A Schur complement for the spin-1/2 XXZ model on a graph of five sites and eight bonds

The bonds ⟨ij⟩ are 1–2, 1–3, 2–3, 2–4, 2–5, 3–4, 3–5, 4–5. H = Σ J [Δ SᵢᶻSⱼᶻ − SᵢˣSⱼˣ − SᵢʸSⱼʸ], in the sector whose total Sᶻ is N below its maximum. Enclose the lowest eigenvalue E₀ for
  (a) N = 2; J = 4 on 1–2, 1–3, 2–3, 4–5 and 8 elsewhere; Δ = 2
  (b) N = 2; J = 16 on 1–2, 1–3, 2–3, 4–5 and 4 elsewhere; Δ = 4
  (c) N = 2; J = 4; Δ = 4

Bounds, including intermediate ones, are rounded outwards (lower ones down, upper ones up). Percentages come from the rounded numbers as printed.

(a) No off-diagonal element is positive, so by Perron–Frobenius some ground state is nonnegative and has every symmetry. Up to the site permutations (2 3) and (4 5), the amplitudes (with their weights) are ψ₁ on ↓↓↑↑↑ (2), ψ₂ on ↓↑↑↓↑ (2), ψ₃ on ↑↓↓↑↑ (1), ψ₄ on ↑↓↑↓↑ (4), ψ₅ on ↑↑↑↓↓ (1). The weight w counts the configurations that share an amplitude. H is symmetric for the squared norm Σ wψ², and ⟨H⟩ = Σ wψ(Hψ)/Σ wψ². On the amplitudes, H acts as
  (Hψ)₁ = −2ψ₁ − 8ψ₂ − 2ψ₃
  (Hψ)₂ = −8ψ₁ − 6ψ₂ − 4ψ₄
  (Hψ)₃ = −4ψ₁ − 16ψ₃ − 16ψ₄
  (Hψ)₄ = −2ψ₂ − 4ψ₃ − 8ψ₄ − 4ψ₅
  (Hψ)₅ = −16ψ₄ − 8ψ₅

Single out ψ₃, which has the lowest diagonal entry. Call its index a, and write Hₐₖ for the coefficient of ψₖ in (Hψ)ₐ. The block Q of the other amplitudes has no positive off-diagonal element. So for any positive vector u, it exceeds the diagonal matrix of the ratios dₖ = (Qu)ₖ/uₖ by a sum of squares. Eliminating those amplitudes then proves H ≥ E, if E is below every dₖ and Σₖ HₐₖHₖₐ/(dₖ − E) ≤ Hₐₐ − E. With u = (3, 3, 5, 6) the ratios are −10, −62/3, −14, −64/3, and E = −23.41 passes:
  8/(−10 + 23.41) + 64/(−14 + 23.41) ≤ 7.3979 ≤ −16 + 23.41 = 7.41.

For an upper bound, ψ = (4, 4, 25, 10, 11) has Hψ = (−90, −96, −576, −232, −248) and ⟨H⟩ = (−720 − 768 − 14400 − 9280 − 2728)/(32 + 32 + 625 + 400 + 121) = −1268/55 ≤ −23.0545. Second-order perturbation theory, Hₐₐ − Σₖ HₐₖHₖₐ/(Hₖₖ − Hₐₐ), gives −16 − 4/7 − 8 ≈ −24.571, provably too low.

Hence −23.41 ≤ E₀ ≤ −23.0545, a gap of 5.0% of the trial energy's depth below the best unsymmetrized configuration (at −16). Numerically (uncertified) E₀ ≈ −23.0577, so the lower bound has over 99% of the slack.

(b) Now
  (Hψ)₁ = −8ψ₁ − 4ψ₂ − 8ψ₃
  (Hψ)₂ = −4ψ₁ − 40ψ₂ − 16ψ₄
  (Hψ)₃ = −16ψ₁ − 16ψ₃ − 8ψ₄
  (Hψ)₄ = −8ψ₂ − 2ψ₃ − 48ψ₄ − 2ψ₅
  (Hψ)₅ = −8ψ₄ + 48ψ₅

Single out ψ₄. With u = (1, …, 1) the ratios are −20, −44, −32, 48, and E = −58 passes:
  128/(−44 + 58) + 16/(−32 + 58) + 16/(48 + 58) ≤ 9.9092 ≤ −48 + 58 = 10.

With u = (2, 11, 3, 1) the ratios are −42, −448/11, −80/3, 48, and E = −56.7 passes:
  128/(−448/11 + 56.7) + 16/(−80/3 + 56.7) + 16/(48 + 56.7) ≤ 8.6993 ≤ −48 + 56.7 = 8.7.

For an upper bound, ψ = (1, 9, 2, 9, 1) has Hψ = (−60, −508, −120, −510, −24) and ⟨H⟩ = (−120 − 9144 − 240 − 18360 − 24)/(2 + 162 + 4 + 324 + 1) ≤ −56.5679. Second-order perturbation theory gives −48 − 16 − 1/2 − 1/6 ≈ −64.667, provably too low.

Hence −56.7 ≤ E₀ ≤ −56.5679, a gap of 0.54% of the trial energy's depth below the best unsymmetrized configuration (at −32). Numerically E₀ ≈ −56.5931, so the lower bound has 81% of the slack.

(c) Now
  (Hψ)₁ = −2ψ₁ − 4ψ₂ − 2ψ₃
  (Hψ)₂ = −4ψ₁ − 10ψ₂ − 4ψ₄
  (Hψ)₃ = −4ψ₁ − 16ψ₃ − 8ψ₄
  (Hψ)₄ = −2ψ₂ − 2ψ₃ − 12ψ₄ − 2ψ₅
  (Hψ)₅ = −8ψ₄

Single out ψ₃. With u = (1, …, 1) the ratios are −6, −18, −16, −8, and E = −20.36 passes:
  8/(−6 + 20.36) + 16/(−16 + 20.36) ≤ 4.2269 ≤ −16 + 20.36 = 4.36.

With u = (1, 2, 2, 1) the ratios are −10, −16, −15, −16, and E = −20 passes:
  8/(−10 + 20) + 16/(−15 + 20) ≤ 4.0000 ≤ −16 + 20 = 4.

For an upper bound, ψ = (3, 4, 19, 7, 3) has Hψ = (−60, −80, −372, −136, −56) and ⟨H⟩ = (−360 − 640 − 7068 − 3808 − 168)/(18 + 32 + 361 + 196 + 9) = −3011/154 ≤ −19.5519. Second-order perturbation theory gives −16 − 4/7 − 4 ≈ −20.571, provably too low.

Hence −20 ≤ E₀ ≤ −19.5519, a gap of 13% of the trial energy's depth below the best unsymmetrized configuration (at −16). Numerically E₀ ≈ −19.5550, so the lower bound has over 99% of the slack.